Two qubits, and two modes with anisotropic and transverse coupling

With Pauli matrices X, Y, Z and untruncated oscillators a and b, in units of a's quantum,
H = Z₁ + 2Z₂ + a†a + 0.5b†b + [(0.4X₂ + 0.2iY₂)a† + h.c.] + 0.6(X₁ + X₂)(b + b†).
Bound the ground energy E from below, by sums of squares and by constraints on the ground state's moments.

Bounds are rounded outwards (lower ones down, upper ones up). Gaps and percentages come from the printed numbers, unless stated otherwise.

H is real and commutes with Z₁Z₂(−1)^(a†a + b†b). A Ritz state with up to 25 quanta gives E ≤ −3.884792, which is S ≈ 0.885 below the uncoupled level at −3.000. Dropping the squares A†A with A = 0.4X₂ + 0.2iY₂ + a and 0.5A†A with A = 1.2(X₁ + X₂) + b leaves −1.64 + Z₁ + 2.16Z₂ − 1.44X₁X₂, so E ≥ −5.1127, a gap of 1.4 S.

Any other squares A†A may be dropped too, if what remains acts on the qubits alone. Letting A combine a, a†, b, b† and qubit operators of the same symmetry gives −4.0252, closing 89% of that gap. Further terms in A, the best pair first, with the runners-up in brackets:
X₁X₂b and X₁X₂b†: −3.9282, 96% closed (in their place, the pair with Z₁Z₂b would reach about −3.9553 and that with Z₁b −3.9575).
Z₂a and Z₂a†: −3.9168, 97% closed (in their place, the pair with iX₁Y₂a would reach about −3.9172 and that with X₁X₂a −3.9191).
Z₂b and Z₂b†: −3.9123, 98% closed (in their place, the pair with iX₁Y₂b would reach about −3.9123 and that with iY₁X₂b −3.9131).

Pruned and rounded, such a certificate is H = R + Σ Qᵢⱼvᵢ†vⱼ, with Q positive semidefinite and given by its lower triangle:
v = (X₁, iY₁, X₂, iY₂, X₁Z₂, a, a†, b, b†),
Q = [1.191; −0.504, 0.224; 0.247, −0.004, 1.514; −0.171, 0.016, −0.966, 0.773; 0.03, −0.016, 0.12, −0.232, 0.177; −0.035, −0.004, 0.193, 0.029, −0.058, 0.959; 0.035, −0.004, 0.207, −0.171, 0.058, 0, 0.041; 0.354, −0.106, 0.472, −0.177, −0.112, −0.043, 0.028, 0.382; 0.246, −0.106, 0.128, −0.177, 0.112, −0.028, 0.043, 0, 0.118].
Expanding reproduces H's terms with oscillators, for example:
X₂a: 0.193 + 0.207 = 0.4
iY₂a: −0.029 − 0.171 = −0.2
X₁b: 0.354 + 0.246 = 0.6
X₂b: 0.472 + 0.128 = 0.6
a†a: 0.959 + 0.041 = 1
b†b: 0.382 + 0.118 = 0.5
X₁a: −0.035 + 0.035 = 0
iY₁a: 0.004 − 0.004 = 0
iY₁b: 0.106 − 0.106 = 0
iY₂b: 0.177 − 0.177 = 0
What remains is R = −4.038 − 0.008(Z₁ − Z₂) − 0.03X₁X₂ − 0.032(Y₁Y₂ + Z₁Z₂), whose lowest eigenvalue gives E ≥ −4.072. This short version closes 85% of the first gap.

Allowing every A that is linear in the oscillators is the same as minimizing ⟨H⟩ over moments of degree 2 with all ⟨A†A⟩ ≥ 0, and gives −3.9069. An eigenstate also has ⟨[H, O]⟩ = 0, which that optimum violates. Of the most violated cases, these four gain most, with shares from unrounded bounds:
[H, X₁Z₂b] = −0.6Z₂ − 0.6iX₁Y₂ − 0.5X₁Z₂b + 2iY₁Z₂b + 0.4(X₁X₂ab − X₁X₂a†b) − 0.8i(X₁Y₂ab + X₁Y₂a†b) − 1.2i(X₁Y₂b² + X₁Y₂b†b) has the mean −0.28. Imposed alone, it closes 30% of what is left.
[H, Z₁X₂b] = −0.6Z₁ − 0.6iY₁X₂ − 0.5Z₁X₂b + 4iZ₁Y₂b − 0.4(Z₁Z₂ab − Z₁Z₂a†b) − 1.2i(Y₁X₂b² + Y₁X₂b†b) has the mean −0.33. Imposed alone, it closes 24% of what is left.
[H, X₁b] = −0.6 − 0.6X₁X₂ − 0.5X₁b + 2iY₁b has the mean 0.035. Imposed alone, it closes 8.7% of what is left.
[H, X₂b] = −0.6 − 0.6X₁X₂ − 0.5X₂b + 4iY₂b − 0.4(Z₂ab − Z₂a†b) has the mean −0.051. Imposed alone, it closes 4.9% of what is left.
A ground state has ⟨O†[H, O]⟩ ≥ 0 as well, since O cannot lower its energy. The cases that limit the fourth moments are
O = a²: ⟨0.8X₂a†²a + 0.4iY₂a†²a + 2a†²a²⟩ ≤ 0.
O = ab: ⟨0.6(X₁a†b†a + X₂a†b†a) + 0.4X₂a†b†b + 0.2iY₂a†b†b + 1.5a†b†ab⟩ ≤ 0.
O = b²: ⟨1.2(X₁b†²b + X₂b†²b) + b†²b²⟩ ≤ 0.

In the table O runs over the products whose commutator fits the degree, and ⟨Oᵢ†[H, Oⱼ]⟩ is a positive matrix.
constraints | moments | lower bound | gap/S | time
degree 2: squares | 65 | −3.9069 | 0.025 | 10 ms
and [H, O] | 65 | −3.8896 | 0.0054 | 20 ms
and O†[H, O] | 65 | −3.8896 | 0.0054 | 40 ms
degree 4: squares alone | 291 | −3.9069 | 0.025 | 0.3 s
and O†[H, O] for O = a², ab, b² | 291 | −3.8942 | 0.011 | 0.2 s
and [H, O] | 291 | −3.8869 | 0.0024 | 0.2 s
and O†[H, O] | 291 | −3.884823 | 3.5e-5 | 0.8 s
Squares of degree 4 alone gain nothing, as their quartic terms cannot cancel. The solver's residuals are bounded with the ground state's ‖aᵏψ‖ ≤ 0.6ᵏ and ‖bᵏψ‖ ≤ 2.4ᵏ, which follow from taking those powers for O. Maximizing ⟨H⟩ under the last row's constraints gives E ≤ −3.8832 with no trial state.

With ⟨H⟩ held below the Ritz bound, the sixth row encloses these moments of the equal mixture of ground states:
moment | first row's optimum (uncertified) | proved
⟨Z₁⟩ | −0.429 | [−0.42, −0.39]
⟨Z₂⟩ | −0.623 | [−0.63, −0.61]
⟨X₂a⟩ | −0.274 | [−0.280, −0.272]
⟨iY₂a⟩ | 0.061 | [0.059, 0.062]
⟨X₁b⟩ | −1.819 | [−1.87, −1.79]
⟨X₂b⟩ | −1.559 | [−1.61, −1.53]
⟨a²⟩ | 0.097 | [0.096, 0.100]
⟨a†a⟩ | 0.096 | [0.095, 0.101]
⟨b†b⟩ | 3.937 | [3.86, 4.10]